Two-orbital bosons with pair exchange on the dimerized chain at filling 1

Each site of the infinite dimerized chain (odd and even bonds alternate) holds any number of bosons a and b, with n = n_a + n_b. A site has 1 odd bond and 1 even bond.
H = −Σ_odd K_ij − 3 Σ_even K_ij + Σ u_i, with K_ij = a_i†a_j + b_i†b_j + h.c. and u = 18n(n − 1) − 3(a†² + b†²)(a² + b²).
Bound e, the lowest energy per site at mean density ⟨n⟩ = 1.

Bounds and percentage ranges are rounded outwards (lower ends down, upper ends up). Gaps and other percentages come from the printed numbers.

Anderson's bound writes H as a sum of overlapping cluster Hamiltonians h, each at least its lowest level. A chemical potential handles the density: replacing u by v = u − 2n shifts e by −2. Each h conserves N = Σ n, so small N can be diagonalized (levels at or near the minimum are rounded down, to certified floors). For the tail of large N, h is bounded by a sum of one-site floors, since ±K_ij ≤ n_i + n_j, and (a†² + b†²)(a² + b²) ≤ n² gives u ≥ −18n + 15n².
An odd bond has h = −K₁₂ + ¼(v₁ + v₂). On |b, b⟩, |a, b⟩, |a, a⟩, |b², 0⟩, |ab, 0⟩, |a², 0⟩ (symmetrized) it is [−1, 0, 0, −2, 0, 0; 0, −1, 0, 0, −2, 0; 0, 0, −1, 0, 0, −2; −2, 0, 0, 13/2, 0, −3/2; 0, −2, 0, 0, 8, 0; 0, 0, −2, −3/2, 0, 13/2]. For N = 0…2 the lowest levels are 0, −1.5, −1.60556. For whole n the floor is 3.75n² − 6n ≥ 5n − 7.25 on each end, so h ≥ 5N − 14.5, which is at least 0.5 from N = 3 on.
An even bond has 3 times the h of an odd bond.
So e ≥ 2 + 1/2 × (−1.60556) + 1/2 × (−4.81668) ≥ −1.2112.

For the star of bonds around a site, let h be 0.76u − 9.04n at the centre, plus 0.01u + 0.06n − 0.5K for its odd neighbour, plus 0.23u − 2.72n − 1.5K for its even neighbour. For N = 0…6 the lowest levels are 0, −9.4031, −12.5097, −12.51327, −12.2836, −11.7078, −10.8962, and none is below −9.7478 from there to N = 10. For whole n the floor is 11.4n² − 24.72n ≥ 2n − 15.32 on the centre, 0.15n² − 0.62n ≥ 2n − 11.43 on one tip and 3.45n² − 8.36n ≥ 2n − 6.92 on one tip, so h ≥ 2N − 33.67, which is at least −11.67 from N = 11 on. The stars add up to H with u replaced by u − 11.7n, so e ≥ 11.7 − 12.51327 ≥ −0.8133.

Trial states bound e from above. The best Gutzwiller product of one-site states that was found has n = 1. On-site energy 0 and hopping 0 give e ≤ 0.0000. Products of clusters of 2 sites, holding all the even bonds, give −0.7082. Matrix-product states of bond dimension 2, 4, 8 and 12 give −0.3508, −0.7489, −0.7603 and −0.7611.

In the table, a cluster's bonds first have equal weights within a class, each with its share of its ends. Then each u, n and bond gets its own weight. The chemical potential is optimized for every entry. Sectors up to the listed N are certified one by one, on symmetric states, which hold the lowest level by Perron–Frobenius. An asterisk means that the tail's floor is reached, so a higher N could do better. Gaps from the reweighted bounds to −0.7611 are relative to T = 1.45, the size of the hopping energy in the matrix-product state.
clusters | sites | N ≤ | states in the largest sector | e ≥ (equal) | e ≥ (reweighted) | gap | seconds
bonds | 2, 2 | 18 | 670 | −1.2112 | −1.2112 | 31% | 0.6
stars | 3 | 12 | 6188 | −0.8939 | −0.8116* | 3.5% | 3
4 consecutive sites | 4, 4 | 16 | 122661 | −0.8539 | −0.7794* | 1.3% | 300
5 consecutive sites | 5 | 11 | 167960 | −0.8272 | −0.7744* | 0.92% | 120

For the 5 consecutive sites, leaving the weights of n, of u or of the bonds unoptimized gives −0.7978, −0.8192 or −0.7897. With all weights free, also making equivalent sites agree on every P(n) up to n = 4 gives −0.7654. Thus −0.7654 ≤ e ≤ −0.7611, and the Gutzwiller bound is too high by 52% to 53% of T.

With the hopping scaled by s, using reweighted stars:
s | e ≥ | Gutzwiller e ≤
1/4 | −0.0511 | 0.0000
1/2 | −0.2049 | 0.0000
3/4 | −0.4601 (limited by the tail) | 0.0000
5/4 | −1.2490 (limited by the tail) | −0.0053
3/2 | −1.7669 (limited by the tail) | −0.1834
2 | −2.9986 (limited by the tail) | −1.0161
As e is concave in s, the true hopping energy at s = 1 is at least (−1.249 + 0.7611)/0.25 = −1.9516 and at most (−0.7611 + 0.4601)/0.25 = −1.204.